Searching for the best lower bound from a fixed number of operators: 10 electrons in 7 orbitals of formaldoxime with its N–O bond stretched to 2.45 Å

Formaldoxime (CH₃NO, SMILES C=NO), with its N–O bond stretched from 1.39 to 2.45 Å. Bond lengths in Å: C–H5 1.08. We keep 10 electrons in 7 atom-centred combinations of RHF/cc-pVDZ orbitals, and freeze the other 14. They are 1 = sp(O), 2 = sp(C→H5), 3 = s(H5), 4 = sp(N), 5 = pz(O), 6 = p(N→O), 7 = p(O→N).

Let a_p and b_p remove an up and a down electron from orbital p, and E_pq = a_p†a_q + b_p†b_q. Then H = Σ h_pq E_pq + ½ Σ (pq|rs) (E_pq E_rs − δ_qr E_ps) is defined by these rounded integrals, with h_pq = h_qp and (pq|rs) = (qp|rs) = (rs|pq). Any others are set to zero. That can drop small repulsion integrals, apart from their mean field, which we add to h. With that and the rounding, this H is only a model of the active space. Energies are in millihartree.
h11 = −4781, h22 = −2759, h33 = −2224, h44 = −3587, h55 = −4243, h66 = −3373, h77 = −4258, h12 = 3, h13 = 4, h16 = −6, h17 = −161, h23 = −420, h24 = 4, h26 = 119, h27 = 15, h34 = −11, h36 = −16, h37 = 10, h46 = −154, h47 = −1, h67 = 30
(11|11) = 878, (11|22) = 156, (11|33) = 124, (11|44) = 211, (11|55) = 729, (11|66) = 231, (11|77) = 709, (22|22) = 829, (22|33) = 510, (22|44) = 301, (22|55) = 151, (22|66) = 345, (22|77) = 165, (33|33) = 809, (33|44) = 226, (33|55) = 122, (33|66) = 245, (33|77) = 130, (44|44) = 787, (44|55) = 214, (44|66) = 657, (44|77) = 238, (55|55) = 770, (55|66) = 228, (55|77) = 678, (66|66) = 719, (66|77) = 257, (77|77) = 741
(15|15) = 118, (17|17) = 112, (23|23) = 16, (24|24) = 2, (26|26) = 3, (46|46) = 98, (57|57) = 38, (67|67) = 5
(11|13) = −3, (11|17) = −12, (11|23) = −4, (11|24) = 2, (11|27) = −3, (11|36) = 3, (11|37) = −5, (11|46) = 28, (11|47) = −8, (11|67) = −15, (22|12) = 4, (22|16) = −2, (22|17) = 12, (22|23) = 7, (22|24) = −9, (22|26) = 12, (22|27) = 8, (22|34) = −7, (22|36) = −2, (22|46) = −16, (22|47) = 2, (22|67) = −5, (33|12) = 2, (33|16) = −2, (33|17) = 8, (33|23) = 31, (33|24) = −7, (33|26) = 4, (33|27) = 5, (33|34) = −12, (33|37) = −6, (33|46) = −18, (33|67) = −2, (44|14) = −4, (44|16) = −7, (44|17) = 26, (44|23) = −4, (44|26) = 14, (44|27) = −5, (44|34) = 7, (44|36) = −8, (44|37) = 2, (44|46) = −8, (44|67) = −18, (55|13) = −2, (55|17) = 4, (55|23) = −3, (55|24) = 2, (55|27) = −3, (55|36) = 2, (55|37) = −4, (55|46) = 27, (55|47) = −7, (55|67) = −13, (66|14) = −3, (66|16) = −8, (66|17) = 31, (66|23) = −7, (66|24) = 2, (66|26) = 8, (66|27) = −6, (66|34) = 4, (66|36) = −7, (66|37) = 3, (66|46) = 21, (66|67) = −18, (77|13) = −2, (77|17) = 25, (77|23) = −4, (77|24) = 2, (77|27) = −3, (77|34) = 2, (77|36) = 3, (77|37) = −4, (77|46) = 34, (77|47) = −6, (77|67) = −12
(14|17) = −2, (14|46) = −2, (15|57) = 9, (16|17) = −5, (17|46) = 7, (17|67) = 4, (23|24) = −2, (23|46) = −2, (24|46) = 8, (34|46) = −2, (36|46) = 2, (46|47) = −4, (46|67) = 4

E₀ is the lowest energy of this finite-basis H for 10 electrons with total spin 0. ⟨H⟩ is linear in the moments γ_pq = ⟨E_pq⟩ and Γ(pq|rs) = ⟨E_pq E_rs⟩ − δ_qr γ_ps, the spin-free one- and two-electron reduced density matrices (RDMs). As H is real, we can take the state to be real, with γ_pq = γ_qp and Γ(pq|rs) = Γ(rs|pq) = Γ(qp|sr). Minimizing ⟨H⟩ over all values of the moments that meet a chosen set of necessary conditions is a semidefinite program, and gives a lower bound (the variational 2-RDM method, or bootstrap).

Our operators are the excitations E_pq, the triplet excitations M_pq = √6 b_p†a_q, the singlet pairs S_pq = b_q a_p + b_p a_q, the triplet pairs T_pq = √6 a_q a_p, the hole pairs S† and T†, and c_p = √2 a_p and c†. The square roots only clear fractions. Averaging a state over all directions of its spin leaves γ and Γ unchanged, so we always do so, for trial states too. Then γ and Γ determine the averages of our operators' products. Normal ordering gives
⟨E_pq†E_rs⟩ = δ_pr γ_qs + Γ(qp|rs)
⟨M_pq†M_rs⟩ = 3δ_pr γ_qs − Γ(qp|rs) − 2Γ(qs|rp)
⟨S_pq†S_rs⟩ = Γ(pr|qs) + Γ(ps|qr)

The N-representability conditions that we impose are:
- Sum rules, two for the number of electrons and one for the total spin: Σ γ_pp = 10, Σ_r Γ(pq|rr) = 9γ_pq and Σ_r Γ(pr|rq) = −3γ_pq.
- Box bounds: 0 ≤ γ_pp ≤ 2, 0 ≤ Γ(pp|qq) ≤ 4, and any other γ is within ±1 and Γ within ±2.
- ⟨A†A⟩ ≥ 0 for each single operator A above.
- The square O†O has ⟨O†O⟩ ≥ 0 for every real combination O of the operators in a chosen basis, so that their moment matrix ⟨A†B⟩ is positive semidefinite. It has a block for each type of operator, and the constant 1 counts as type E. Complete blocks give the P (S, T), Q (S†, T†) and G (E, M) conditions.

This H is small enough to diagonalize, so we do that first. To make a trial state, we take the main kets of the exact lowest state, and optimize and round their amplitudes. This trial state, which we don't normalize, gives an upper bound. In its kets, pq creates the singlet pair a_p†b_q† + a_q†b_p†, and pp creates a_p†b_p†.
ψ = 100|11 22 44 55 67⟩ + 98|11 23 44 55 67⟩ + 73|11 33 44 55 67⟩ + 51|11 22 44 55 77⟩ + 47|11 23 44 55 77⟩ + 31|11 33 44 55 77⟩ + 25|11 22 37 44 55⟩ + 22|11 23 44 55 66⟩ + 20|11 22 44 55 66⟩ + 19|11 27 44 55 66⟩ + 19|11 37 44 55 66⟩ − 17|11 27 33 44 55⟩ + 16|11 33 44 55 66⟩ − 13|11 26 44 55 77⟩ − 12|11 36 44 55 77⟩ − 8|11 23 47 55 66⟩ − 8|11 26 37 44 55⟩ − 7|11 22 47 55 66⟩ − 6|11 22 55 66 77⟩ − 6|11 23 55 66 77⟩ − 6|11 33 47 55 66⟩ − 6|16 22 44 55 77⟩ − 6|16 23 44 55 77⟩ + 5|11 22 36 44 55⟩ − 4|11 22 46 55 77⟩ − 4|11 23 46 55 77⟩ − 4|11 26 33 44 55⟩ − 4|11 33 55 66 77⟩ − 4|16 33 44 55 77⟩ − 2|11 22 36 47 55⟩ − 2|11 22 37 55 66⟩ + 2|11 26 33 47 55⟩ − 2|11 33 46 55 77⟩ − |17 23 44 55 66⟩ − |23 44 55 66 77⟩
Its energy is U ≈ −22785.087, and its correlation energy, counted from the determinant of its most occupied natural orbitals, is 128. The orbitals hold 2.00, 1.13, 0.87, 1.99, 2.00, 0.93 and 1.08 electrons. By the gap we mean U minus the lower bound, and by a gain or loss a rise or fall of the lower bound. We also solve with complete blocks beforehand, and use that bound and E₀ to judge our progress and decide when to stop.

We start with these operators in the basis:
Complete blocks: S†, T†
The bound is then −23323.

We may add 10 operators, and want the smallest gap. We first choose them greedily. At each step we look for single operators or small groups that would rule out the current minimizer, and shortlist them, mainly by cheap estimates that use ψ. We try each candidate by solving again, and keep the one that raises the bound most per operator. Those that we show or work through are picked afterwards: the winner, and a sample that favours large gains and violations. Choices are made before rounding, and ties or very near ties are broken arbitrarily. Gains, losses and computed bounds follow from the rounded gaps, so a very small gain or loss shows as zero. Moments, matrix entries, weights and other diagnostics are each rounded from unrounded values, so they can disagree in the last digits, or show as zero when small. Numbers are computed in floating point unless they are called proved. Proved bounds are rounded outwards, and the windows between them come from the printed numbers, as do percentages. By the minimizer we mean the optimal moments, taken near their analytic centre if they aren't unique.

The dual solution is a certificate: it writes ⟨H⟩ as the bound plus nonnegative terms, such as weighted squares. A term's slack is its value in ψ, so the slacks add up to the gap and show where the bound, or ψ, falls short. In a tight certificate, an operator's square can therefore have a large weight only if the operator nearly annihilates ψ. A certificate's split into squares isn't unique, so squares that we quote in different places can come from different splits. If a square averages to −v at the minimizer, forcing it up to zero should raise the bound by about kv²/2, where k is its stiffness. A new operator often gains more than that, since it allows other squares too. One extra solve gives the stiffness of every square: 1/k = gᵀ(∇²Φ)⁻¹g, where g is the gradient of that average with respect to the independent moments, and Φ = −μ Σ log det is the interior-point solver's barrier, summed over the blocks and scalar inequalities, at the central path's point with μ = gap/200.

Step 1. The gap is 538. We try 12 candidates, and show 9.
The off-diagonal moments that lower the minimizer's energy most, relative to ψ, are γ23 = 0.99 (0.95 in ψ; coefficient −840 in ⟨H⟩, counting every term with this moment), Γ(44|67) = 1.96 (1.16 in ψ; coefficient −36 in ⟨H⟩) and Γ(66|67) = 0.98 (0.18 in ψ; coefficient −36 in ⟨H⟩).
add | lowest eigenvector of the enlarged matrix | eigenvalue −v | eigenvector's square in ψ | k | kv²/2 | gain
E22, E23 | 0.7 E23 − 0.7 E22 | −1.0 | 0.04 | 880 | 440 | 282
E22, E23, E67 | 0.7 E23 − 0.6 E22 − 0.4 E67 | −1.3 | 0.26 | 550 | 465 | 298
E32, E33 | 0.7 E32 − 0.7 E33 | −1.0 | 0.06 | 1300 | 650 | 306
E32, E33, E66 | 0.7 E33 − 0.6 E32 − 0.4 E66 | −1.3 | 0.10 | 540 | 456 | 345
M62, M63 | 0.7 M63 − 0.7 M62 | −3.0 | 0.10 | 49 | 221 | 162
M62, M63, M73 | 0.7 M62 − 0.5 M63 + 0.5 M73 | −4.2 | 0.23 | 45 | 397 | 189
M63, M72 | 0.7 M63 + 0.7 M72 | −2.9 | 0.71 | 91 | 383 | 138
S22, S23 | 0.7 S23 − 0.7 S22 | −2.0 | 0.02 | 300 | 600 | 317
S23, S33 | 0.7 S23 − 0.7 S33 | −2.0 | 0.05 | 440 | 880 | 354
We keep S23 and S33. The operator S23 − 1.2 S33 takes an electron from the antibonding combination of sp(C→H5) and s(H5), φ2 − 1.2φ3 (where φ_p is orbital p), which holds only 0.04 electrons. So its square averages to only 0.038 in ψ, against 1.1 for S23 alone. The new certificate has S23 in the square of S23 − 0.89 S33, with weight 110.

Step 2. The gap is 183.7. We try 24 candidates, and show 8.
Terms with most slack, taking at most one from each block: the square of S22† + 0.21 S66† − 0.17 S37† − 0.13 S24† + … with weight 102 has 48; the square of T37† + 0.58 T67† + 0.36 T27† − 0.33 T47† + … with weight 46 has 18.
(a) The minimizer has Γ(22|22) = 0 (0.56 in ψ), Γ(22|23) = 0.77 (0.55 in ψ; coefficient 14 in ⟨H⟩), Γ(22|33) = 0.50 and Γ(23|32) = 0.29. For O = S22 − 0.8 S23,
⟨O†O⟩ = 2Γ(22|22) + 0.64[Γ(22|33) + Γ(23|32)] − 3.2Γ(22|23) = 0.00 + 0.51 − 2.46 = −1.95, against 0.08 in ψ.
Adding S22 would give the enlarged matrix the lowest eigenvalue −1.3, whose eigenvector's square has stiffness 240, which suggests a gain of 203, except that a gain can't exceed the gap. It gains 88.8.
(b) The minimizer has Γ(23|63) = −0.24 (0.00 in ψ; coefficient 0 in ⟨H⟩), Γ(22|36) = 0.43 (0.11 in ψ; coefficient −4 in ⟨H⟩), Γ(23|62) = 0.01 (−0.21 in ψ; coefficient 0 in ⟨H⟩), Γ(22|66) = 0.90, Γ(23|33) = 0.45, Γ(26|62) = −0.04 and Γ(33|33) = 0.50. For O = S23 − 0.9 S33 − 0.7 S26,
⟨O†O⟩ = [Γ(22|33) + Γ(23|32)] + 1.62Γ(33|33) + 0.49[Γ(22|66) + Γ(26|62)] − 3.6Γ(23|33) − 1.4[Γ(22|36) + Γ(23|62)] + 2.52Γ(23|63) = 0.79 + 0.81 + 0.42 − 1.62 − 0.62 − 0.60 = −0.82, against 0.58 in ψ.
Adding S26 would give eigenvalue −0.35 and stiffness 100, so we expect 6.1. It gains 9.7.
Gains from other candidates: E22 and E23 → 49.4; M63 and M72 → 37.5; S27 → 16.4; S36 → 6.1; S67 → 9.9; S77 → 1.2.
We keep S22, which takes a singlet pair from sp(C→H5). The operator S22 − 1.2 S23 takes an electron from the antibonding combination of sp(C→H5) and s(H5), φ2 − 1.2φ3, which holds only 0.04 electrons. So its square averages to only 0.094 in ψ, against 1.1 for S22 alone. The new certificate has S22 in the square of S23 − 0.88 S33 − 0.48 S22, with weight 89.

Step 3. The gap is 94.9. We try 26 candidates, and show 10.
Slack in each block or other part of the certificate, leaving out any that rounds to zero: S 1, S† 71, T† 23.
(a) The minimizer has Γ(26|37) = −0.74 (−0.03 in ψ; coefficient 0 in ⟨H⟩) and Γ(36|37) = 0.60 (0.00 in ψ; coefficient 0 in ⟨H⟩). For A = M36, B = M72 and C = M73,
⟨A†A⟩ = 3γ66 − 2Γ(33|66) − Γ(36|63) = 0.87
⟨A†B⟩ = −2Γ(26|37) − Γ(27|36) = 2.06, ⟨B†B⟩ = 3γ22 − 2Γ(22|77) − Γ(27|72) = 0.94
⟨A†C⟩ = −3Γ(36|37) = −1.81, ⟨B†C⟩ = 3γ23 − 2Γ(23|77) − Γ(27|73) = 1.17, ⟨C†C⟩ = 3γ33 − 2Γ(33|77) − Γ(37|73) = 1.73
So O = A − 0.9B + 0.7C has ⟨O†O⟩ = −5.2, against 1.8 in ψ.
Adding M36, M72 and M73 would give eigenvalue −2.3 and stiffness 13, so we expect 34. They gain 9.2.
(b) The minimizer has Γ(36|37) = 0.60 (0.00 in ψ; coefficient 0 in ⟨H⟩), Γ(33|33) = 0.23, Γ(66|77) = 0.94 and Γ(67|76) = 0.70. For O = S33 − 0.6 S67,
⟨O†O⟩ = 2Γ(33|33) + 0.36[Γ(66|77) + Γ(67|76)] − 2.4Γ(36|37) = 0.46 + 0.59 − 1.44 = −0.39, against 1.2 in ψ.
Adding S67 would give eigenvalue −1.3 and stiffness 31, so we expect 26. It gains 10.8.
(c) The minimizer has Γ(22|26) = −0.39 (−0.13 in ψ; coefficient 24 in ⟨H⟩), Γ(22|22) = 0.47, Γ(22|23) = 0.49, Γ(22|33) = 0.67, Γ(22|36) = 0.21, Γ(22|66) = 0.72, Γ(23|32) = 0.42, Γ(23|62) = −0.26 and Γ(26|62) = −0.24. For O = S22 + 0.9 S26 − 0.6 S23,
⟨O†O⟩ = 2Γ(22|22) + 0.81[Γ(22|66) + Γ(26|62)] + 0.36[Γ(22|33) + Γ(23|32)] + 3.6Γ(22|26) − 2.4Γ(22|23) − 1.08[Γ(22|36) + Γ(23|62)] = 0.94 + 0.39 + 0.39 − 1.40 − 1.18 + 0.05 = −0.81, against 0.33 in ψ.
Adding S26 would give eigenvalue −0.42 and stiffness 99, so we expect 8.7. It gains 22.1.
Gains from other candidates: M36, M72 and M76 → 19.1; S27 → 3.1; S36 → 6.3; S37 → 12.7; S47 → 3.4; S66 → 8.4; S66, S67 and S77 → 21.1.
We keep S26, which takes a singlet pair from sp(C→H5) and p(N→O).

Step 4. The gap is 72.8. We try 24 candidates, and show 8.
Terms with most slack: the square of S66† + 0.99 S26† − 0.89 S37† − 0.81 S36† + … with weight 16 has 37.
Off the diagonal, the energy is lowered most by γ26 = −0.32 (−0.22 in ψ; coefficient 238 in ⟨H⟩), Γ(46|77) = −0.06 (0.04 in ψ; coefficient 68 in ⟨H⟩), Γ(26|44) = −0.63 (−0.44 in ψ; coefficient 28 in ⟨H⟩) and Γ(66|67) = 0.31 (0.18 in ψ; coefficient −36 in ⟨H⟩).
The minimizer has Γ(37|66) = −0.05 (0.11 in ψ; coefficient 6 in ⟨H⟩) and γ37 = 0.23 (0.14 in ψ; coefficient 20 in ⟨H⟩). For A = M67, B = M63 and C = M62,
⟨A†A⟩ = 3γ77 − 2Γ(66|77) − Γ(67|76) = 0.28
⟨A†B⟩ = 3γ37 − Γ(36|67) − 2Γ(37|66) = 1.11, ⟨B†B⟩ = 3γ33 − 2Γ(33|66) − Γ(36|63) = 1.11
⟨A†C⟩ = 3γ27 − Γ(26|67) − 2Γ(27|66) = −0.51, ⟨B†C⟩ = 3γ23 − 2Γ(23|66) − Γ(26|63) = 1.44, ⟨C†C⟩ = 3γ22 − 2Γ(22|66) − Γ(26|62) = 1.94
So O = A − 0.9B + 0.6C has ⟨O†O⟩ = −2.3, against 0.35 in ψ.
Adding M62, M63 and M67 would give eigenvalue −1.1 and stiffness 18, so we expect 11. They gain 8.4.
Other candidates:
add | eigenvector | −v | in ψ | k | kv²/2 | gain
S36 | 0.6 S23 − 0.6 S36 − 0.4 S22 − 0.4 S33 + … | −0.33 | 0.027 | 60 | 3.3 | 3.9
S37 | 0.6 S37 + 0.5 S23 − 0.5 S33 − 0.3 S22 + … | −0.50 | 0.16 | 69 | 8.6 | 8.0
S47 | 0.7 S23 − 0.5 S33 − 0.4 S22 − 0.3 S47 + … | −0.15 | 0.12 | 110 | 1.2 | 3.3
S66 | 0.7 S66 + 0.4 S26 − 0.4 S23 + 0.3 S22 + … | −0.79 | 0.061 | 52 | 16 | 18.8
S66, S67, S77 | 0.5 S67 + 0.5 S23 − 0.4 S66 − 0.4 S33 + … | −2.0 | 0.16 | 9.0 | 18 | 33.4
S67 | 0.6 S23 + 0.5 S67 − 0.5 S33 − 0.4 S22 + … | −1.3 | 0.52 | 9.4 | 7.9 | 6.0
S77 | 0.6 S77 − 0.6 S23 + 0.4 S33 + 0.4 S22 + … | −0.21 | 0.15 | 61 | 1.3 | 3.3
We keep S66, which takes a singlet pair from p(N→O).

Step 5. The gap is 54.0. We try 23 candidates, and show 7.
(a) The minimizer has Γ(66|67) = 0.31 (0.18 in ψ; coefficient −36 in ⟨H⟩), Γ(66|77) = 0.99 (0.90 in ψ), Γ(67|77) = 0.46 (0.40 in ψ; coefficient −24 in ⟨H⟩), γ66 = 0.99, γ67 = 0.59, γ77 = 1.05, Γ(66|66) = 0.09, Γ(67|76) = 0.80 and Γ(77|77) = 0.11. For O = M76 + 0.7 M66 + 0.5 M77,
⟨O†O⟩ = [3γ66 − 2Γ(66|77) − Γ(67|76)] + 0.49[3γ66 − 3Γ(66|66)] + 0.25[3γ77 − 3Γ(77|77)] − 4.2Γ(66|67) + [3γ67 − 3Γ(67|77)] − 0.7[Γ(66|77) + 2Γ(67|76)] = 0.19 + 1.32 + 0.71 − 1.30 + 0.39 − 1.81 = −0.50, against 0.11 in ψ.
Adding M66, M76 and M77 would give eigenvalue −0.33 and stiffness 140, so we expect 7.6. They gain 9.9.
(b) The minimizer has Γ(67|67) = 0.03. For O = S77 + 0.6 S66 − 0.6 S67,
⟨O†O⟩ = 2Γ(77|77) + 0.72Γ(66|66) + 0.36[Γ(66|77) + Γ(67|76)] + 2.4Γ(67|67) − 2.4Γ(67|77) − 1.44Γ(66|67) = 0.22 + 0.06 + 0.64 + 0.07 − 1.10 − 0.45 = −0.56, against 0.066 in ψ.
Adding S67 and S77 would give eigenvalue −0.47 and stiffness 17, so we expect 1.9. They gain 14.6, and separately they gain 1.8 and 0.3.
(c) The minimizer has Γ(66|67) = 0.311 (0.18 in ψ; coefficient −36 in ⟨H⟩) and Γ(66|66) = 0.094. For O = S66 − 0.3 S67,
⟨O†O⟩ = 2Γ(66|66) + 0.09[Γ(66|77) + Γ(67|76)] − 1.2Γ(66|67) = 0.188 + 0.161 − 0.373 = −0.024, against 0.10 in ψ.
Adding S67 would give eigenvalue −0.23 and stiffness 28, so we expect 0.7. It gains 1.8.
Gains from other candidates: S27 → 1.1; S36 → 2.3; S37 → 7.0; S37, S67 and S77 → 18.8.
We keep S67 and S77. To see why S77 and S67 go together, note that S77|11 23 44 55 77⟩ = S67|11 23 44 55 67⟩. These kets have amplitudes 47 and 98 in ψ, so they cancel in S77 − 0.48 S67. Its square averages to 0.045 in ψ, against 0.42 for S77 alone. The new certificate has S67 in the square of S66 + 0.75 S77 − 0.68 S67 + 0.35 S26 + …, with weight 24, and its cross terms with S67 supply −11 of the coefficient −12 of Γ(27|66) in ⟨H⟩.

Step 6. The gap is 39.4. We try 21 candidates, and show 10.
(a) The minimizer has Γ(23|66) = 1.04 (0.88 in ψ; coefficient −14 in ⟨H⟩) and Γ(33|67) = 0.33 (0.49 in ψ; coefficient −4 in ⟨H⟩). For A = S36, B = S26, C = S37 and D = S27,
⟨A†A⟩ = Γ(33|66) + Γ(36|63) = 0.42
⟨A†B⟩ = Γ(23|66) + Γ(26|63) = 0.54, ⟨B†B⟩ = Γ(22|66) + Γ(26|62) = 0.57
⟨A†C⟩ = Γ(33|67) + Γ(36|73) = 0.02, ⟨B†C⟩ = Γ(23|67) + Γ(27|63) = 0.42, ⟨C†C⟩ = Γ(33|77) + Γ(37|73) = 0.61
⟨A†D⟩ = Γ(23|76) + Γ(26|73) = 0.39, ⟨B†D⟩ = Γ(22|67) + Γ(26|72) = 0.17, ⟨C†D⟩ = Γ(23|77) + Γ(27|73) = 0.50, ⟨D†D⟩ = Γ(22|77) + Γ(27|72) = 0.66
So O = A − 0.9B + 0.7C − 0.6D has ⟨O†O⟩ = −0.76, against 0.11 in ψ.
Adding S27, S36 and S37 would give eigenvalue −0.43 and stiffness 180, so we expect 17. They gain 16.8, and separately they gain 0.9, 3.0 and 4.2.
(b) The minimizer has Γ(36|63) = −0.65 (−0.45 in ψ; coefficient 0 in ⟨H⟩), Γ(34|63) = 0.051 (−0.02 in ψ; coefficient 0 in ⟨H⟩), Γ(26|43) = −0.11 (−0.03 in ψ; coefficient 0 in ⟨H⟩), γ22 = 1.13, γ23 = 0.94, γ33 = 0.889, Γ(26|62) = −0.41, Γ(26|63) = −0.50 and Γ(34|43) = −0.86. For O = E43 − E63 + 0.7 E62,
⟨O†O⟩ = [γ33 + Γ(34|43)] + [γ33 + Γ(36|63)] + 0.49[γ22 + Γ(26|62)] − 2Γ(34|63) + 1.4Γ(26|43) − 1.4[γ23 + Γ(26|63)] = 0.03 + 0.24 + 0.35 − 0.10 − 0.15 − 0.62 = −0.25, against 0.053 in ψ.
Adding E43, E62 and E63 would give eigenvalue −0.093 and stiffness 1400, so we expect 6.1. They gain 5.0.
Gains from other candidates: M43, M63 and M72 → 5.3; S24 → 1.2; S24, S34 and S36 → 14.8; S27 → 0.9; S36 → 3.0; S37 → 4.2; S46 → 0.4; S47 → 3.3.
We keep S27, S36 and S37. The operator S27 − 1.2 S37 takes an electron from the antibonding combination of sp(C→H5) and s(H5), φ2 − 1.2φ3, which holds only 0.04 electrons. So its square averages to only 0.14 in ψ, against 0.58 for S27 alone. The new certificate has S27 in the square of S37 − 0.91 S27 + 0.68 S36 − 0.58 S26 + …, with weight 26.

With 10 operators added, the bound is −22807.65 and the gap is 22.56.

Later choices can make earlier ones redundant, so we next try swaps. We take out each of the added operators in turn, try up to 20 likely others in its place, and list the best of them. For up to seven rounds we make the best swap, unless it gains very little. After the first round, a table may show only the best swap and a random sample of the others.

Swap 1. The gap is 22.56.
Slack by part: S 3.0, S† 10.6, T† 9.0.
Terms with most slack: the square of T37† + 0.95 T26† + 0.88 T27† + 0.7 T36† + … with weight 20 has 5; the square of S24† − 0.98 S34† − 0.64 S44† + 0.47 S13† + … with weight 37 has 5.
Off the diagonal, the energy is lowered most by Γ(46|77) = −0.04 (0.04 in ψ; coefficient 68 in ⟨H⟩), γ46 = 0.070 (0.053 in ψ; coefficient −308 in ⟨H⟩), γ26 = −0.240 (−0.221 in ψ; coefficient 238 in ⟨H⟩) and Γ(33|46) = 0.14 (0.05 in ψ; coefficient −36 in ⟨H⟩).
take out | gap without it | put in | gap then
S22 | 113.7 | S47 | 112.1
S23 | 409 | S46 | 408
S26 | 59.9 | S47 | 59.5
S27 | 32.3 | S47 | 27.08
S33 | 131.9 | S47 | 128.8
S36 | 33.7 | S47 | 30.7
S37 | 33.6 | S47 | 28.46
S66 | 40.4 | S24 | 39.4
S67 | 24.72 | S24 | 24.03
S77 | 23.58 | S24 | 22.65
These swaps would gain very little, if anything, so we stop.

A greedy search favours the blocks that it has already opened. So for each block that lacks more than 7 operators at the start, we also try filling it first, and using the others only once it stops gaining. In both stages we undo any last steps that gain little per operator. These are the operators picked, with the gap after each:
Block E first: E32 and E33 → 232.1; E22 and E77 → 152.0; the constant → 108.2; E76 → 90.9; E23 → 79.2; E66 → 64.3; E62 → 49.8; E67 → 34.7.
Block M first: M72 and M73 → 370; M62 and M63 → 207.2; M52 and M53 → 101.6; M67 → 85.6; M43 → 75.7; M66 → 67.8; M76 → 64.8.
Block S first: we end with the same operators as the greedy search.
Block T first: we find no operator or small group in it that is worth adding.
We also try a beam search, with a tighter shortlist. It extends each basis by only its most promising candidates, and keeps the best four such bases of each size, counting those with equal gaps as one. It picks these, with the gap after each: S22, S23 and S33 → 94.9; S26 → 72.8; S66 → 54.0; S36 → 51.7; S27 and S37 → 25.30; S24 → 24.59; S34 → 20.73.

We can also work downwards, by completing blocks and then repeatedly dropping the new operators that the certificate needs least, until few enough are left:
blocks completed | new operators | gap with them all | left after pruning | gap
E | 50 | 6.24 | 1, E22, E23, E26, E33, E62, E63, E66, E72, E76 | 54.2
M | 49 | 18.89 | M23, M32, M33, M52, M53, M62, M63, M72, M73, M76 | 58.8
S | 28 | 14.66 | S22, S23, S24, S26, S27, S33, S34, S36, S37, S66 | 20.73
all | 162 | 2.213 | 1, E22, E23, E26, E33, E62, E63, E66, E72, E76 | 54.2
We also try completing block T, but even that doesn't beat the greedy choice, so we don't prune it.

The best choice that we kept is S22, S23, S24, S26, S27, S33, S34, S36, S37 and S66, with a gap of 20.73 against the greedy 22.56. It has 8 operators in common with the greedy choice.

Completing every block, which gives all of P, Q and G, would leave a gap of 2.213. Adding the T1 and T2 conditions as well, ⟨O†O + OO†⟩ ≥ 0 for every cubic O, would leave 1.166.

The sum-of-squares certificate for the conditions that we chose, rounded to rational numbers and verified in exact arithmetic, proves E₀ ≥ −22805.83. These are some of its main squares:
weight | operator | slack
187 | S16† + 0.1 S67† + 0.05 S14† − 0.04 S12† + … | 0.1
145 | T23† + 0.13 T36† + 0.08 T34† − 0.05 T26† + … | 0.3
112 | S23 − 0.67 S33 − 0.61 S22 + 0.06 S27 + … | 1.0
57 | S33 − 0.76 S22 − 0.39 S26 − 0.38 S34 + … | 0.8
24 | S66 + 0.94 S26 − 0.73 S36 − 0.62 S37 + … | 1.2
4.7 | S36 − 0.96 S27 + 0.93 S37 − 0.66 S26 + … | 0.7
Note that S16†|16 23 44 55 77⟩ = S67†|11 23 44 55 67⟩. These kets have amplitudes −6 and 98 in ψ, so they cancel in S16† + 0.061 S67†. Its square averages to 0.00010 in ψ, against 0.0057 for S16† alone.

With the trial state, we have proved −22805.83 ≤ E₀ ≤ −22785.08, a window of 20.75, or 16% of ψ's correlation energy. Our earlier diagonalization gave E₀ ≈ −22786.25, so the lower bound is off by 19.58 and the upper by 1.17.